Temple's bound for H₆⁵⁺ as a piece of the body-centred cubic lattice

Nuclei 1–6, each of charge 1, are fixed at (0,2,1), (1,1,0), (2,0,1), (2,2,1), (3,1,0) and (4,2,1), in units of 2/√3. An electron in ℝ³, at distances r₁, …, r₆ from them, has H = −½Δ − 1/r₁ − … − 1/r₆ in atomic units. We enclose its ground energy E from a trial function's mean ⟨H⟩ and variance σ².

Bounds are rounded outwards (lower ones down, upper ones up), and gaps come from the printed numbers. Each basis's ⟨H⟩ and Eckart's numerator are rounded up, and ρ and Eckart's denominator down.

The point group Cs makes the sites within {1,6} and {2,5} equivalent. The distances, which the sums use unrounded, are
site | to 1 | to 2 | to 3 | to 4 | to 5 | to 6 | others' charge/distance, summed | ⟨H⟩ in its 1s orbital
1 | 0 | 2 | 3.27 | 2.31 | 3.83 | 4.62 | 1.72 | −2.17
2 | 2 | 0 | 2 | 2 | 2.31 | 3.83 | 2.19 | −2.60
3 | 3.27 | 2 | 0 | 2.31 | 2 | 3.27 | 2.05 | −2.47
4 | 2.31 | 2 | 2.31 | 0 | 2 | 2.31 | 2.30 | −2.70

The ground state has no node, so the group leaves it unchanged, and all trial functions below are invariant too. If ρ is at most the next level of that symmetry, then ⟨(H−E)(H−ρ)⟩ ≥ 0, so E ≥ ⟨H⟩ − σ²/(ρ − ⟨H⟩) once ⟨H⟩ < ρ. Birman–Schwinger with N Sturmian shells on each of the 6 sites and a bounded tail certifies these floors under the first three such levels:
N | lowest | second | third | time
2 | −3.78 | −3.58 | −3.53 | 20 ms
4 | −3.10 | −2.47 | −2.30 | 30 ms
6 | −3.06 | −2.39 | −2.19 | 80 ms
8 | −3.06 | −2.37 | −2.17 | 0.4 s
10 | −3.048 | −2.365 | −2.160 | 1.7 s
So take ρ = −2.37.

As a first trial function u, add up
−e^(−0.15rᵢ²) + 2e^(−1.2rᵢ²) for i = 1,6;
e^(−0.15rᵢ²) + 8e^(−1.2rᵢ²) for i = 2,5;
6e^(−1.2r₃²);
2e^(−0.15r₄²) + 10e^(−1.2r₄²).
With T = −½Δ and V = T − H, normalized u has ⟨T⟩ = 0.699, ⟨V⟩ = 3.581, ‖Tu‖² = 1.681, 2⟨Tu,Vu⟩ = 6.667 and ⟨V²⟩ = 14.238. So ⟨H⟩ is in [−2.883, −2.882] and σ² = ‖Hu‖² − ⟨H⟩² ≈ 1.681 − 6.667 + 14.238 − 8.306, from unrounded integrals, is at most 0.947, which gives E ≥ −2.883 − 0.947/0.512 ≥ −4.74.

Now give each site Gaussians with exponents 0.03×2.5ʲ, j = 0–31 for s, 1–10 for p, 1–6 for d and 2–4 for f, and keep their combinations of that symmetry; the interval integrals take 10 s. Temple uses the Ritz vector, and Lehmann's bound is Temple's maximized over the basis, which grows in j or in angular momentum, whichever gives the smaller σ². The split is the percentage of σ² within 0.1 of a site, from 0.1 to 1, and beyond 1 (uncertified).
basis | size | ⟨H⟩ | σ² ≤ | split | Temple | Lehmann | its gap/(−E)
s, j≤3 | 16 | −2.949 | 0.583 | 31/51/18 | −3.96 | −3.89 | 31%
s, j≤6 | 28 | −2.994 | 0.378 | 60/23/17 | −3.60 | −3.53 | 18%
s, j≤10 | 44 | −2.996 | 0.169 | 31/30/39 | −3.27 | −3.23 | 7.7%
sp, j≤10 | 144 | −3.0430 | 0.0563 | 83/10/7 | −3.127 | −3.122 | 2.6%
sp, j≤15 | 164 | −3.0430 | 0.0144 | 38/35/27 | −3.065 | −3.061 | 0.59%
spd, j≤15 | 260 | −3.04455 | 0.00565 | 91/5/4 | −3.0530 | −3.0525 | 0.26%
spd, j≤20 | 280 | −3.04455 | 0.00110 | 51/27/22 | −3.0462 | −3.0459 | 0.044%
spdf, j≤20 | 346 | −3.044601 | 0.000548 | 93/4/3 | −3.04542 | −3.04539 | 0.026%
spdf, j≤25 | 366 | −3.044601 | 0.000101 | 61/20/19 | −3.04476 | −3.04473 | 0.0042%
spdf, j≤31 | 390 | −3.0446019 | 5.14×10⁻⁵ | 25/38/37 | −3.044679 | −3.044650 | 0.0016%
In the last row Temple's bound is 5.14×10⁻⁵/0.675 ≈ 7.6×10⁻⁵ under ⟨H⟩, and beats the Sturmian floor −3.048.

Raising the top exponent from 2.7×10⁶ to 2.7×10⁸ divides σ² by 5.4 and lifts Temple's bound by 0.00066, while the unrounded ⟨H⟩ moves by less than 10⁻⁹. A missing cusp costs variance in proportion to (charge × ψ)² at the site. The best ψ has |ψ| = 0.096 at {1,6}, |ψ| = 0.33 at {2,5}, |ψ| = 0.26 at {3} and |ψ| = 0.41 at {4}, which, counting every site, predicts shares of 4%, 46%, 14% and 36%; within 0.1 of the sites, the row spdf, j≤20 has 4%, 46%, 14% and 36%.

Leaving out some of the 390 functions moves the two unrounded bounds as follows:
left out | ⟨H⟩ rises by | Lehmann falls by
j>10 | 6.2×10⁻⁶ | 0.068
exponents up to 0.075 | 1.9×10⁻⁷ | 1.6×10⁻⁶
p | 0.0011 | 0.014
d | 0.00085 | 0.0054
f | 4.3×10⁻⁵ | 0.00048
those on {1,6} | 0.0019 | 0.0041
those on {2,5} | 0.020 | 0.055
those on {3} | 0.0050 | 0.0052
those on {4} | 0.012 | 0.014

The second level's floor from N = 2, −3.58, is under E itself and can't serve as ρ. With ρ = −2.47 from N = 4, Temple's last gap would be 8.9×10⁻⁵ in place of 7.6×10⁻⁵. Ignoring symmetry, ρ couldn't exceed the first excited level, about −2.490 (uncertified), which would widen the gap at least 1.2-fold. Lehmann's method with two levels under ρ = −2.16 gives E ≥ −3.044639. Its floor for the second level of this symmetry, with the second Ritz value, puts that level in [−2.35922, −2.35904], which is [0.68538, 0.68560] above E. By Eckart's inequality, at most (⟨H⟩ − E)/(ρ − E) ≤ 3.8×10⁻⁵/0.674 ≤ 5.7×10⁻⁵ of the last Ritz vector's squared norm lies outside the true state. Altogether −3.044639 ≤ E ≤ −3.0446019.